Anticommuting sets for a compass model in a field on a hexagon

Each site has a spin ½ with Pauli matrices X, Y, Z, and a string is a product of these. Enclose the lowest eigenvalue E₀ of
  H = X₁X₂ + Z₁Z₆ + Z₂Z₃ + X₃X₄ + Z₄Z₅ + X₅X₆ − Y₁ − Y₂ − Y₃ − Y₄ − Y₅ − Y₆

Bounds are rounded outwards (lower ones down, upper ones up). Percentages come from the rounded numbers as printed.

Giving each term its own lowest eigenvalue, E₀ ≥ −12. These terms anticommute:
  X₁X₂ with Z₁Z₆, Z₂Z₃, Y₁, Y₂
  Z₁Z₆ with X₅X₆, Y₁, Y₆
  Z₂Z₃ with X₃X₄, Y₂, Y₃
  X₃X₄ with Z₄Z₅, Y₃, Y₄
  Z₄Z₅ with X₅X₆, Y₄, Y₅
  X₅X₆ with Y₅, Y₆
A sum Σ aP of mutually anticommuting strings squares to Σ a², so it is at least −√(Σ a²). Splitting the terms into such groups,
  X₁X₂ − Y₂ + Z₂Z₃ ≥ −√(1 + 1 + 1) = −√3
  X₃X₄ − Y₄ + Z₄Z₅ ≥ −√(1 + 1 + 1) = −√3
  X₅X₆ + Z₁Z₆ − Y₆ ≥ −√(1 + 1 + 1) = −√3
  −Y₁ − Y₃ − Y₅ ≥ −3 (term by term)
and E₀ ≥ −3 − 3√3 ≥ −8.1962.

Putting a = ⟨P⟩ gives Σ⟨P⟩² ≤ 1 on any such set. These inequalities can be added with weights, even where the sets overlap. The weighted sets
  1 × {X₁X₂, Z₂Z₃, Y₂}
  1 × {Z₂Z₃, X₃X₄, Y₃}
  1 × {X₃X₄, Z₄Z₅, Y₄}
  1 × {Z₄Z₅, X₅X₆, Y₅}
  1 × {X₁X₂, Z₁Z₆, Y₁}
  1 × {Z₁Z₆, X₅X₆, Y₆}
add up to 2⟨X₁X₂⟩² + 2⟨Z₁Z₆⟩² + 2⟨Z₂Z₃⟩² + 2⟨X₃X₄⟩² + 2⟨Z₄Z₅⟩² + 2⟨X₅X₆⟩² + ⟨Y₁⟩² + ⟨Y₂⟩² + ⟨Y₃⟩² + ⟨Y₄⟩² + ⟨Y₅⟩² + ⟨Y₆⟩² ≤ 6. By Cauchy–Schwarz, with each squared coupling divided by its coefficient in that sum,
  ⟨H⟩² ≤ 6·(1/2 + 1/2 + 1/2 + 1/2 + 1/2 + 1/2 + 1 + 1 + 1 + 1 + 1 + 1) = 54,
so E₀ ≥ −3√6 ≥ −7.3485.

For an upper bound, take these blocks side by side (unnormalized, with Z = 1 on ↑):
  −2i|↑↑↑⟩ + 3|↑↑↓⟩ + 2|↑↓↑⟩ + i|↑↓↓⟩ + |↓↑↑⟩ + 2i|↓↑↓⟩ + 3i|↓↓↑⟩ − 2|↓↓↓⟩ on sites 1, 2 and 3, with ⟨Y₁⟩ = ⟨Y₃⟩ = 8/9, ⟨Z₁⟩ = ⟨X₃⟩ = 0, ⟨Y₂⟩ = 7/9, ⟨X₁X₂⟩ = ⟨Z₂Z₃⟩ = −4/9
  2|↑↑↑⟩ + i|↑↑↓⟩ + 2i|↑↓↑⟩ − 3|↑↓↓⟩ + 3i|↓↑↑⟩ − 2|↓↑↓⟩ − |↓↓↑⟩ − 2i|↓↓↓⟩ on sites 4, 5 and 6, with ⟨X₄⟩ = ⟨Z₆⟩ = 0, ⟨Y₄⟩ = ⟨Y₆⟩ = 8/9, ⟨Y₅⟩ = 7/9, ⟨Z₄Z₅⟩ = ⟨X₅X₆⟩ = −4/9
A term's mean is the product of its parts' means in the blocks. This gives ⟨H⟩ = −4/9 − 4/9 − 4/9 − 4/9 − 8/9 − 7/9 − 8/9 − 8/9 − 7/9 − 8/9 = −62/9 ≤ −6.8888.

Hence −7.3485 ≤ E₀ ≤ −6.8888, a gap of 6.7% of the trial energy's depth below the spectrum's mean (at 0). Numerically (uncertified) E₀ ≈ −7.2915, so the upper bound has 88% of the slack. In the numerical ground state the sets have Σ⟨P⟩² ≈ 0.99, 0.99, 0.99, 0.99, 0.99, 0.99. Equality in the bound would need, among other things, ⟨X₁X₂⟩ ≈ −0.41, ⟨Z₁Z₆⟩ ≈ −0.41 and ⟨Z₂Z₃⟩ ≈ −0.41, where that state has −0.38, −0.38 and −0.38.